A one-dimensional cluster A₂BC with contact forces

The real line holds two bosons A of mass 4, one particle B of mass 4 and one particle C of mass 1. H = Σpᵢ²/2mᵢ + Σgᵢⱼδ(xᵢ − xⱼ) over six pairs (ħ = 1), where g(AA) = 1, g(AB) = −4, g(AC) = −2 and g(BC) = −1. Is A₂BC stable, and where is the bottom E of its spectrum?

Decimal bounds, including those on the margin of stability, are rounded outwards (lower ones down, upper ones up). Percentages come from the printed bounds.

A pair of reduced mass μ has the cusp exp(−κ|x|), with κ = −μg: κ(AA) = −1 × 2 = −2, κ(AB) = 4 × 2 = 8, κ(AC) = 2 × 4/5 = 8/5 and κ(BC) = 1 × 4/5 = 4/5. So AB is bound at −½ × 8 × 4 = −16, AC is bound at −½ × 8/5 × 2 = −8/5 and BC is bound at −½ × 4/5 × 1 = −2/5.

Hall–Post: the internal kinetic energy is the sum of the pairs' relative ones with weights (mᵢ + mⱼ)/13, and each weight divides that pair's energy. Dropping the AA repulsion leaves E ≥ −2 × 16/(8/13) − 2 × (8/5)/(5/13) − (2/5)/(5/13) = −1534/25 = −61.3600.

Barta: E is at least the least Hψ/ψ of any positive ψ. The product ψ of the six cusps cancels every δ, and decays in each gap at the rate a = Σκ of the pairs spanning it. With vᵢ = −∂ᵢ ln ψ/mᵢ, the six orderings up to reflection have
ordering | a | v | Hψ/ψ = −Σ½mv² | probability
AABC | 38/5, 96/5, 4 | −19/10, −29/10, 19/5, 4 | −361/50 − 841/50 − 722/25 − 8 = −1523/25 | 0.1586
AACB | 38/5, 96/5, 84/5 | −19/10, −29/10, 12/5, 21/5 | −361/50 − 841/50 − 72/25 − 882/25 = −311/5 | 0.0378
ABAC | 38/5, 42/5, 4 | −19/10, −1/5, 11/10, 4 | −361/50 − 2/25 − 121/50 − 8 = −443/25 | 0.3625
ABCA | 38/5, 42/5, 38/5 | −19/10, −1/5, 4/5, 19/10 | −361/50 − 2/25 − 8/25 − 361/50 = −371/25 | 0.1908
ACAB | 38/5, 42/5, 84/5 | −19/10, −4/5, −21/10, 21/5 | −361/50 − 8/25 − 441/50 − 882/25 = −1291/25 | 0.0863
BAAC | 84/5, 42/5, 4 | −21/5, 21/10, 11/10, 4 | −882/25 − 441/50 − 121/50 − 8 = −1363/25 | 0.1640
The least value, in AACB, proves E ≥ −311/5 = −62.2000. The probabilities go as 1/Πa, and averaging with their unrounded values gives E ≤ −101741/2935 ≤ −34.6647.

The v need not be a gradient. Squaring ∂ᵢ + mᵢvᵢ proves E ≥ −max Σ½mv² whenever the separation speeds of two neighbours, before and after their exchange, add up to at least −2g: −2 for AA, 8 for AB, 4 for AC and 2 for BC. The optimum rounds to this, with v reversed and negated in mirror images.
ordering | v | Σ½mv²
AABC | −1.41, −2.41, 2.96, 3.38 | 38.8278
AACB | −1.38, −2.38, 1.74, 3.32 | 38.6962
ABAC | −3.03, −0.35, 2.28, 4.41 | 38.72765
ABCA | −3.25, 0.06, 1.06, 2.93 | 38.8638
ACAB | −2.25, −0.98, −1.1, 3.59 | 38.8014
BAAC | −3.51, 1.81, 0.81, 3.54 | 38.7704
In ABAC, for instance, AB has 2.68 + 5.32 = 8 with BAAC, BA has 2.63 + 5.37 = 8 with AABC and AC has 2.13 + 1.87 = 4 with ABCA. Hence E ≥ −38.8638.

For an upper bound, let the rate in a gap depend freely on the two groups that it separates: a = 9.5 for A–ABC, 15.4 for B–A₂C, 4 for C–A₂B, 17.6 for A₂–BC and 10.4 for AB–AC.
ordering | probability | v | Σ½mv² | contacts Σga
AABC | 0.1942 | −2.375, −2.025, 3.4, 4 | 50.60 | 9.5 − 70.4 − 4 = −64.9
AACB | 0.0505 | −2.375, −2.025, 2.2, 3.85 | 51.55 | 9.5 − 35.2 − 15.4 = −41.1
ABAC | 0.3287 | −2.375, −0.225, 1.6, 4 | 24.50 | −38 − 41.6 − 8 = −87.6
ABCA | 0.1384 | −2.375, −0.225, 0.9, 2.375 | 23.07 | −38 − 10.4 − 19 = −67.4
ACAB | 0.0854 | −2.375, −0.9, −1.25, 3.85 | 44.46 | −19 − 20.8 − 61.6 = −101.4
BAAC | 0.2028 | −3.85, 1.25, 1.6, 4 | 45.89 | −61.6 + 10.4 − 8 = −59.2
The unrounded entries give E ≤ −36.6887, and sums of 3, 8 and 24 such functions, with identical particles told apart and then symmetrized, give −36.8672, −37.3351 and −37.3876 (1.2 s).

Against E ≤ −37.3876, relative gaps are 64% for Hall–Post, 66% for Barta and 3.7% for the unrounded v, whose bound is −38.7805 (10 ms). Dropping the AA repulsion lowers that to −42.753. Uncertified, the optimum's multipliers (and the trial state) give probability 0.270 (0.313) to ABAC, 0.240 (0.210) to AABC and 0.234 (0.207) to BAAC, the trial state's three likeliest orderings, while ⟨δ⟩ is 3.27 (4.10) for AA, 8.27 (7.99) for AB, 2.94 (2.99) for AC and 2.93 (2.95) for BC.

The same bound on the fragments gives thresholds of at least −30.7802 for C + A₂B, at least −19.5168 for A + ABC, −88/5 for AB + AC, at least −3.6942 for B + A₂C and −2/5 for A₂ + BC. So A₂BC is stable, by at least 6.6074, or about 18% of |E|.